Band bottom of a rhombohedral array of quantum dots with space group R3̄m

A particle in the infinite continuum has H = −∇²/(4π²) + V. The cell is spanned by two unit vectors 120° apart and a perpendicular one of length 3, with extra translations (2/3, 1/3, 1/3) and (1/3, 2/3, 2/3). With centres in fractional coordinates, V = −2.5 in balls of radius 0.23 centred at (0, 0, 7/30) and (0, 0, 23/30); and V = 0 elsewhere. Bound its least energy E₀.

Bounds are rounded outwards (lower ones down, upper ones up), and each term in a sum's upper bound is rounded up. Percentage widths come from the printed numbers.

The balls fill f = 6×(4π/3)×0.23³/(3×√3/2) ≈ 0.1177 of the cell. So ⟨V⟩ ≈ −0.29425, its variance is σ² ≈ 0.6490, and −2.5 ≤ E₀ ≤ −0.294. Wave vectors are listed in the reciprocal basis, so exp(2πi G·r) is periodic for integers G = (h, j, l) with j + l − h divisible by 3, and |G|² = (4/3)[h² + hj + j² + (1/12)l²]. The ground state is periodic, and every wave but the constant has kinetic energy t = |G|² ≥ 1. Temple's bound fails, since 1 − 2.5 doesn't exceed ⟨V⟩. Capping all those t at 1 lowers H to 1 + V minus the projector on the constant. So E is a lower bound if 1 + V − E is positive, with harmonic mean at least 1. At E = −1.676 that mean is 1/(0.1177/0.176 + 0.8823/2.676) ≈ 1.0015.

The Fourier coefficients are V(G) = V f F S, where F = 3(sin x − x cos x)/x³ at x = 2π|G| × radius, and S is the mean of exp(−2πi G·r) over the centres. Let w sum |V(G)|² over a set of equivalent G, so that by Parseval the w total σ². Off the constant, H ≥ t − 2.5, so by the Schur complement any E below −1.5 with Σ w/(t − 2.5 − E) ≤ ⟨V⟩ − E is a lower bound. Try E = −1.514, with F and w calculated from unrounded values:

G | count | t | x | F | S | w | w/(t − 0.986) ≤
(0, 0, 3) | 2 | 1 | 1.45 | 0.806 | −0.309 | 0.010746 | 0.7676
(1, 0, 1) | 6 | 13/9 | 1.74 | 0.729 | 0.105 | 0.00302 | 0.0066
(0, 1, 2) | 6 | 16/9 | 1.93 | 0.675 | −0.978 | 0.22627 | 0.2858
(1, 0, 4) | 6 | 28/9 | 2.55 | 0.484 | 0.914 | 0.1016 | 0.0479
(1, 1, 0) | 6 | 4 | 2.89 | 0.379 | 1 | 0.07452 | 0.0248
(0, 0, 6) | 2 | 4 | 2.89 | 0.379 | −0.809 | 0.01626 | 0.0054
(0, 1, 5) | 6 | 37/9 | 2.93 | 0.367 | 0.5 | 0.0175 | 0.0056
(1, 1, 3) | 12 | 5 | 3.23 | 0.278 | −0.309 | 0.00768 | 0.0020

The remaining 0.1914, or 29% of σ², has t ≥ 49/9 and adds at most 0.0430. The total, 1.1887, is under ⟨V⟩ − E ≥ 1.2197, so E₀ ≥ −1.514, which beats −1.676.

In real space, cut out a ball of radius 0.351 around each dot, with a free (Neumann) wall, which can only lower the energy. These don't overlap, and H ≥ 0 between them. At E = −0.989 the radial solution sin(qr)/r has q ≈ 7.7235, no node, and u′/u ≈ −5.959 at r = 0.23. The outer solution, with decay rate 6.249 and no slope at the wall, has the lower value −5.960 there. Joined, they make a positive u with Hu ≥ Eu, so E₀ ≥ −0.989, which is better than −1.514.

Now keep all waves below t = Λ, and write [g] for a function's matrix in them. Schur's bound subtracts ([V²] − [V]²)/(Λ − 2.5 − E) from [V]. Capping the kinetic energy at Λ replaces [V] by [1/(Λ + V − E)]⁻¹ − Λ + E, since a positive g is at least [1/g]⁻¹. Either way, E is a lower bound if t plus that matrix has no eigenvalue below E.

waves | Λ | Ritz (upper) | Schur | capped | width/(⟨V⟩ − E₀) | time
1 | 1 | −0.29 | −1.91 | −1.68 | 349% | 5 ms
15 | 28/9 | −0.47 | −1.12 | −0.88 | 103% | 6 ms
53 | 52/9 | −0.64 | −0.80 | −0.76 | 30% | 11 ms
139 | 12 | −0.685 | −0.716 | −0.713 | 7.0% | 36 ms
405 | 208/9 | −0.6912 | −0.7011 | −0.7005 | 2.3% | 0.3 s
1009 | 385/9 | −0.6927 | −0.6967 | −0.6966 | 0.98% | 3.5 s

So −0.6966 ≤ E₀ ≤ −0.6927. The table's percentages take ⟨V⟩ − E₀ as 0.39845. From 139 waves on, the width falls about as Λ^−1.6. The Ritz state has kinetic energy 0.58, and 51% of its weight in the balls, which fill 12%.

Second-order perturbation theory has Σw/t ≈ 0.0107 + 0.0021 + 0.1273 + 0.0327 + 0.0186 + 0.0041 + 0.0043 + 0.0015, plus at most 0.0352. Its energy, in [−0.531, −0.495], is provably too high.

At other strengths:

V scaled by | ⟨V⟩ | capped, one wave | E₀ from 405 waves
−1 | 0.294 | 0.086 | [0.1670, 0.1691]
0.25 | −0.074 | −0.143 | [−0.0895, −0.0891]
1 | −0.294 | −1.676 | [−0.7005, −0.6912]
4 | −1.177 | −9.129 | [−6.953, −6.856]